Solvable potentials from below for a sextic single well

(a) A particle on the line has H = −d²/dx² + V with V = x⁶ + x/4 (ħ²/2m = 1). E₀ < E₁ < … are its levels. Bound the first levels from below, each by its own solvable potential, and enclose the spacing E₁ − E₀.
(b) As in (a), with V = 2x⁶ + x/4.

Bounds are rounded outwards (lower ones down, upper ones up). Percentages and bounds on E₁ − E₀ come from the rounded numbers as printed.

(a) By the min–max principle, V ≥ V₀ + C everywhere puts each level at least C above the matching level of V₀. The best V₀ can differ for each n.

Level n = 0. The harmonic potential V₀ = 9x²/16 + 9x/32 has levels eₙ = (3/4)(2n + 1) − 9/256. Since
  V − V₀ + 53/288 = x⁶ − 9x²/16 − x/32 + 53/288 = (x − 2/3)²[(x + 2/3)²(x² + 8/9) + 35/3456] + (23/1152)(x − 4/9)² ≥ 0
min–max gives E₀ ≥ 183/256 − 53/288 = 1223/2304.

Level n = 1. The harmonic potential V₀ = 25x²/9 + 10x/27 has levels eₙ = (5/3)(2n + 1) − 1/81. Since
  V − V₀ + 445/216 = x⁶ − 25x²/9 − 13x/108 + 445/216 = (x − 1)²[(x + 1)²(x² + 2) + 13/216] + 35x²/216 ≥ 0
min–max gives E₁ ≥ 404/81 − 445/216 = 1897/648.

Level n = 2. The harmonic potential V₀ = 4x² has levels eₙ = 2(2n + 1). Since
  V − V₀ + 2899/864 = x⁶ − 4x² + x/4 + 2899/864 = (x + 13/12)²[x²(x − 13/12)² + (169/72)(x − 13/12)² + 3683/44928] + (1501/29952)(x + 13/18)² ≥ 0
min–max gives E₂ ≥ 10 − 2899/864 = 5741/864.

Upper bounds. The eigenvalues of H on any two-dimensional subspace, its Ritz values, lie above E₀ and E₁ in turn. Take φ = e^(−7x²/6) and the orthogonal χ = xφ. Matrix elements are taken as (g, Hh) = ∫(g′h′ + Vgh). Averaging over the normalized φ², x is Gaussian with mean 0 and variance 3/14, so ⟨x⟩ = 0, ⟨x²⟩ = 3/14, ⟨x³⟩ = 0, ⟨x⁴⟩ = 27/196, ⟨x⁶⟩ = 405/2744, ⟨x⁷⟩ = 0 and ⟨x⁸⟩ = 1215/5488. Then
  (φ, Hφ) = ⟨x⁶ + 49x²/9 + x/4⟩ = 405/2744 + 7/6 = 10819/8232
  (φ, Hχ) = ⟨x⁷ + 49x³/9 + x²/4 − 7x/3⟩ = 3/56
  (χ, Hχ) = ⟨x⁸ + 49x⁴/9 + x³/4 − 14x²/3 + 1⟩ = 1215/5488 + 3/4 − 1 + 1 = 5331/5488
  ‖χ‖² = ⟨x²⟩ = 3/14
The Ritz values solve (E − 10819/8232)(E − 1777/392) = 3/224, so E₀ ≤ 6017/2058 − √((13249/8232)² + 3/224) < 1.32 and E₁ ≤ 6017/2058 + √((13249/8232)² + 3/224) < 4.54.

So 0.53 ≤ E₀ ≤ 1.32 and 2.92 ≤ E₁ ≤ 4.54, which gives 1.60 ≤ E₁ − E₀ ≤ 4.01. Numerically (not certified) the levels are 1.139, 4.339 and 9.073, so the lower bounds 0.53, 2.92 and 6.64 miss by 19%, 44% and 76% of the first spacing.

(b) Level n = 0. The harmonic potential V₀ = x² + x/4 has levels eₙ = (2n + 1) − 1/64. Since
  V − V₀ + 1/3 = 2x⁶ − x² + 1/3 = 2x²(x² − 1/2)² + 2(x² − 3/8)² + 5/96 ≥ 0
min–max gives E₀ ≥ 63/64 − 1/3 = 125/192.

Level n = 1. The harmonic potential V₀ = 25x²/9 + 5x/27 has levels eₙ = (5/3)(2n + 1) − 1/324. Since
  V − V₀ + 3985/2916 = 2x⁶ − 25x²/9 + 7x/108 + 3985/2916 = (x + 5/6)²[2x²(x − 5/6)² + (25/9)(x − 5/6)² + 7/180] + 83x²/1080 ≥ 0
min–max gives E₁ ≥ 1619/324 − 3985/2916 = 5293/1458.

Level n = 2. The harmonic potential V₀ = 144x²/25 has levels eₙ = (12/5)(2n + 1). Since
  V − V₀ + 33/8 = 2x⁶ − 144x²/25 + x/4 + 33/8 = (x + 1)²[(x − 1)²(2x² + 4) + 1/8] + 23x²/200 ≥ 0
min–max gives E₂ ≥ 12 − 33/8 = 63/8.

Upper bounds. Take φ = e^(−5x²/4) and the orthogonal χ = xφ. Averaging over the normalized φ², x is Gaussian with mean 0 and variance 1/5, so ⟨x⟩ = 0, ⟨x²⟩ = 1/5, ⟨x³⟩ = 0, ⟨x⁴⟩ = 3/25, ⟨x⁶⟩ = 3/25, ⟨x⁷⟩ = 0 and ⟨x⁸⟩ = 21/125. Then
  (φ, Hφ) = ⟨2x⁶ + 25x²/4 + x/4⟩ = 6/25 + 5/4 = 149/100
  (φ, Hχ) = ⟨2x⁷ + 25x³/4 + x²/4 − 5x/2⟩ = 1/20
  (χ, Hχ) = ⟨2x⁸ + 25x⁴/4 + x³/4 − 5x² + 1⟩ = 42/125 + 3/4 − 1 + 1 = 543/500
  ‖χ‖² = ⟨x²⟩ = 1/5
The Ritz values solve (E − 149/100)(E − 543/100) = 1/80, so E₀ ≤ 173/50 − √((197/100)² + 1/80) < 1.49 and E₁ ≤ 173/50 + √((197/100)² + 1/80) < 5.44.

So 0.65 ≤ E₀ ≤ 1.49 and 3.63 ≤ E₁ ≤ 5.44, which gives 2.14 ≤ E₁ − E₀ ≤ 4.79. Numerically (not certified) the levels are 1.357, 5.160 and 10.790, so the lower bounds 0.65, 3.63 and 7.87 miss by 19%, 40% and 77% of the first spacing.